Exactly solvable pieces for the spin-5/2 Heisenberg model on the kagome lattice with bonds across the hexagons, J = (1, 1/3)

Spins 5/2 sit on the infinite kagome lattice with bonds across the hexagons. Its 2D cell has three sites (A1 to A3), and A2(0,1) is A2 shifted by (0,1) cells. Each cell's nine bonds form two symmetry classes:
class 1, J₁ = 1: A1–A2, A1–A2(0,1), A1–A3, A1–A3(−1,1), A2–A3, A2–A3(−1,0) (making a connected net)
class 2, J₂ = 1/3: A1–A1(1,0), A2–A2(1,−1), A3–A3(0,1) (diameters of the hexagons, making chains)
H = Σ J Sᵢ·Sⱼ counts each bond once, with ħ = 1. Bound the ground-state energy per site, e.

Decimal bounds are rounded outwards (lower ones down, upper ones up). Gaps and percentages come from the printed numbers.

Let cₖ be the mean of ⟨S·S⟩ over class k. The classes have 2 and 1 bonds per site, so e = 2c₁ + (1/3)c₂. An operator inequality on a small piece, averaged over its symmetry copies, constrains c₁ and c₂ in any state. Minimizing e under such constraints gives a lower bound. A piece's sites are numbered as listed, and a sum of spins shares its letter with its quantum number.

Single bonds allow −35/4 ≤ c₁, c₂ ≤ 25/4, so e ≥ −245/12, with the optimum c = (−35/4, −35/4).

Stars.
(a) On the four-arm star {A1, A2, A3, A2(0,1), A3(−1,1)}, K = S₂+S₃+S₄+S₅ and T = S₁+K give S₁·K = (1/2)T(T+1) − (1/2)K(K+1) − 35/8, with minimum −55/2 at (K, T) = (10, 15/2) (next −25 at (9, 13/2), then −45/2 at (8, 11/2)). Its four bonds of class 1 give 4c₁ ≥ −55/2, which the last optimum's −35 violates.
(b) On the six-arm star {A1, A2, A3, A1(1,0), A1(−1,0), A2(0,1), A3(−1,1)}, K = S₂+…+S₇ and T = S₁+K give S₁·K = (1/2)T(T+1) − (1/2)K(K+1) − 35/8, with minimum −40 at (K, T) = (15, 25/2) (next −75/2 at (14, 23/2), then −35 at (13, 21/2)). Its bonds 1–2, 1–3, 1–6, 1–7 (class 1) and 1–4, 1–5 (class 2) give 4c₁ + 2c₂ ≥ −40, which the last optimum's −105/2 violates.
By (a) and (b), e = (1/3)(4c₁) + (1/6)(4c₁ + 2c₂) ≥ −55/6 − 20/3 = −95/6, now at c = (−55/8, −25/4).

Simplices.
(c) On the triangle {A1, A2, A3}, T = S₁+S₂+S₃ gives S₁·S₂ + S₁·S₃ + S₂·S₃ = (1/2)T(T+1) − 105/8, with minimum −51/4 at T = 1/2 (next −45/4 at 3/2, then −35/4 at 5/2). Its three bonds of class 1 give 3c₁ ≥ −51/4, which the last optimum's −165/8 violates.
The new optimum also rests on a piece of an earlier kind.
(d) On the two-arm star {A1, A1(1,0), A1(−1,0)}, K = S₂+S₃ and T = S₁+K give S₁·K = (1/2)T(T+1) − (1/2)K(K+1) − 35/8, with minimum −15 at (K, T) = (5, 5/2) (next −25/2 at (4, 3/2), then −23/2 at (5, 7/2)). Its two bonds of class 2 give 2c₂ ≥ −15, which the last optimum's −25/2 satisfies.
By (d) and (c), e = (1/6)(2c₂) + (2/3)(3c₁) ≥ −5/2 − 17/2 = −11, now at c = (−17/4, −15/2).

Complete multipartite pieces gain nothing, as c = (−17/4, −15/2) still satisfies all 3 inequalities kept for these pieces, which aren't listed here.

Pieces with weighted inner bonds.
(e) On the bow tie {A1, A2, A3, A2(0,1), A3(−1,1)}, K = S₂+S₃, L = S₄+S₅, M = K+L and T = S₁+M give 6S₁·M + 5S₄·S₅ + 5S₂·S₃ = 3T(T+1) − 3M(M+1) + (5/2)L(L+1) + (5/2)K(K+1) − 455/4, with minimum −265/2 at (K, L, M, T) = (2, 2, 4, 3/2), (2, 3, 5, 5/2) and (3, 3, 6, 7/2) (next −255/2), up to swapping like groups of sites. Its six bonds of class 1, counted with their weights, give 34c₁ ≥ −265/2, which the last optimum's −289/2 violates.
(f) On the 7-site piece {A1, A1(1,0), A1(−1,0), A2, A3, A2(0,1), A3(−1,1)}, K = S₄+S₅, L = S₆+S₇, M = S₂+S₃+K+L and T = S₁+M give 6S₁·M + 5S₆·S₇ + 5S₄·S₅ = 3T(T+1) − 3M(M+1) + (5/2)L(L+1) + (5/2)K(K+1) − 455/4, with minimum −415/2 at (K, L, M, T) = (2, 2, 9, 13/2), (2, 3, 10, 15/2) and (3, 3, 11, 17/2) (next −405/2), up to swapping like groups of sites. Its bonds 1–4, 1–5, 1–6, 1–7, 4–5, 6–7 (class 1) and 1–2, 1–3 (class 2), counted with their weights, give 34c₁ + 12c₂ ≥ −415/2, which the last optimum's −469/2 violates.
By (e) and (f), e = (19/612)(34c₁) + (1/36)(34c₁ + 12c₂) ≥ −5035/1224 − 415/72 = −2015/204, now at c = (−265/68, −25/4).

Trial states give upper bounds.
Point the spins in a plane, with A1 at 0°, A2 at 120°, A3 at 240°, and turn them by 240° and 120° per cell along the two axes. Then c₁ = (25/4)cos 120° and c₂ = (25/4)cos 120°, so e ≤ −175/24 < −7.2916.
Put A3 down and A1 and A2 up, reversing with each step along the second axis. Then 4 of 6 and 2 of 3 bonds are antiparallel, so c = (−25/12, −25/12) and e ≤ −175/36 < −4.8611.
On each antiparallel bond of class 1, with i up and j down, now apply exp(−2iθ SˣᵢSʸⱼ), and write s = sin θ, u = cos θ. These gates commute, and a partner of spin S shortens a site's mean spin by u^(2S). Summing 2S over a site's partners gives m = 10 (A1) and 15 (A2, A3). With g = uᵐ⁻¹, a gated bond's ⟨S·S⟩ is multiplied by gᵢgⱼ + s(gᵢ + gⱼ), and any other's by u^(2S) for each partner that its ends don't share:
  c₁ = (25/12)u¹⁵ − (25/12)u²³ − (25/12)u²⁸ − (25/12)su⁹ − (25/4)su¹⁴
  c₂ = (25/12)u²⁰ − (25/6)u³⁰
At s = 0.09, c ≈ (−2.50852, −1.76753) and e ≤ −5.6062.

Each row keeps the pieces above it, except in the last column. Gaps run from the exact fractions above to the −175/24 of the coplanar state, relative to its magnitude.
pieces added | inequalities kept for these pieces (the strongest for each left side) | e ≥ | gap | e ≥ from these and single bonds
single bonds | 4 | −20.4167 | 180% | −20.4167
stars | 6 | −15.8334 | 117% | −15.8334
simplices | 1 | −11.0000 | 51% | −11.4167
complete multipartite pieces | 3 | −11.0000 | 51% | −18.7500
pieces with weighted inner bonds | 31 | −9.8775 | 35% | −9.8775
The last column also rests on:
  3c₁ + c₂ ≥ −30, from equal weights on the square {A1, A2(1,0), A3, A1(1,0)} (opposite corners first)
  for simplices, e = (1/3)c₂ + (2/3)(3c₁) ≥ −35/12 − 17/2 = −137/12
  for complete multipartite pieces, e = c₁ + (1/3)(3c₁ + c₂) ≥ −35/4 − 10 = −75/4
Of the inequalities kept in all rows together, 34 aren't printed above, as no bound in the table needs them.

So −9.8775 ≤ e ≤ −7.2916. The coplanar state, with c = (−25/8, −25/8), leaves slack 105/4 in (e) and 255/4 in (f). Multiplied by 19/612 and 1/36, that is 32% and 68% of the gap of 1055/408. With e ≤ −175/24, single bonds and the lettered inequalities force −3.898 ≤ c₁ ≤ −2.395; −7.500 ≤ c₂ ≤ 1.508.

Varying J₂ alone needs no new inequality. The bound is then a broken line:
J₂ | optimal c | e ≥
0 to 12/17 | (−265/68, −25/4) | −265/34 − (25/4)J₂
12/17 to 2 | (−235/68, −15/2) | −235/34 − (15/2)J₂